18 bosons on Haldane's sphere at 2l = 9 with V₀ repulsion

N = 18 bosons share the 10 orbitals of one Landau level on a sphere, a finite shell with l = 9/2. That is one flux quantum below the value 2l = (2/3) N − 2 of the Read–Rezayi ν = 3/2 state. With n_m the number of pairs of angular momentum 2l − m (m even), and Haldane's pseudopotentials V_m as coefficients,
H = n₀.
Bound the ground-state energy E.

Bounds are rounded outwards (lower ones down, upper ones up), and the certificate's constant down. Gaps come from the printed numbers.

The 5 numbers n_m ≥ 0 sum to 153. Spread evenly over the pair states they give 52.85, the mean energy of all 4,686,825 states. The occupations 3008000070 of the L_z orbitals give E ≤ 32.38. An unrestricted condensate (70 ms) gives E ≤ 34.71. The best vector in 94,257 occupation states (5 s) gives E ≤ 26.40. Gaps to the best upper bound are given as shares of the 26.45 gained below that mean.

Minimizing ⟨H⟩ over mean n_m, under conditions that every state obeys, bounds E from below. The rank-k density multipole has the square G_k = 18 + 2 Σ R_k(m) n_m ≥ 0, where the 6j symbol in R_k(m) = 10(−1)^m{9/2 9/2 9−m; 9/2 9/2 k} makes it a polynomial in x = (9 − m)(10 − m)/49.5 − 1: R₁ = x, R₂ = (99 x² + 2 x − 33)/64.
The G_k with k ≤ 1 leave the bound at the trivial 0.
With G₁ and G₂ alone, the minimum 15.25 has n₀ ≈ 15.257, n₂ ≈ 101.47 and n₈ = 399/11, where R₂ ≈ 0.545, −0.485, 0.879 and G₁ = G₂ = 0. Dually, with rounded multipliers, every V_m ≥ 0.1697 + 0.6618 R₁ + 0.5294 R₂, and Σ R_k n_m ≥ −9, so E ≥ 153·0.1697 − 9·1.1912 ≥ 15.24.
With G₁, …, G₃ alone, the minimum 22.81 has n₀ ≈ 22.81, n₂ ≈ 79.43, n₄ = 63/65 and n₆ ≈ 49.78, where R₃ ≈ 0.294, −0.261, 0.451, 0.092 and G₁ = G₂ = G₃ = 0. Dually, again with rounded multipliers, every V_m ≥ 0.2241 + 0.5420 R₁ + 0.4629 R₂ + 0.2718 R₃, so E ≥ 153·0.2241 − 9·1.2767 ≥ 22.79.
Each row gives the bound, and the multipole that its minimum violates most, both from unrounded n_m.
conditions | E ≥ | gap | worst multipole | time
G_k, k ≤ 1 | 0.00 | 99.8% | G₂ = −109 | <1 ms
G_k, k ≤ 2 | 15.25 | 42% | G₃ = −81 | <1 ms
G_k, k ≤ 3 | 22.81 | 14% | all ≥ 0 | <1 ms

A rounded certificate for the full linear program subtracts
0.271 G₁ + 0.231 G₂ + 0.136 G₃
from H, leaving the constant −11.48400 and pair energies ≥ 0.22382. So E ≥ 153·0.22382 − 11.48400 ≥ 22.76. The best trial state's excess of 3.64 over that sits, by unrounded values, in G₃ (55%), G₂ (28%), n₈ (12%) and G₁ (4%), with the other 1% in smaller terms. The unrounded certificate, which isn't printed, proves the stronger 22.81.

In all, 22.81 ≤ E ≤ 26.40, with the lower bound from the unrounded certificate.

The mean n_m at each optimum, and the structure factor from all the unrounded n_m (uncertified):
m | x | spread evenly | linear program | best trial
0 | 0.82 | 52.85 | 22.81 | 26.39
2 | 0.13 | 41.73 | 79.43 | 67.30
4 | −0.39 | 30.60 | 0.97 | 18.37
6 | −0.76 | 19.47 | 49.78 | 36.28
8 | −0.96 | 8.35 | 0 | 4.66
G_k/18 for k = 1, …, 9, linear program: 0, 0, 0, 1.36, 7.43, 2.55, 0.54, 3.92, 2.65.
Best trial: 0.03, 0.25, 0.81, 1.94, 5.21, 2.76, 1.70, 3.38, 2.71.

With the same H and other fluxes:
2l | E ≥ | E ≤
7 | 31.53 | 35.33
8 | 27.08 | 30.14
9 | 22.81 | 26.40
10 | 19.40 | 22.58
The cusp E(8) + E(10) − 2E(9) lies between −6.32 and 7.10, which leaves its sign open.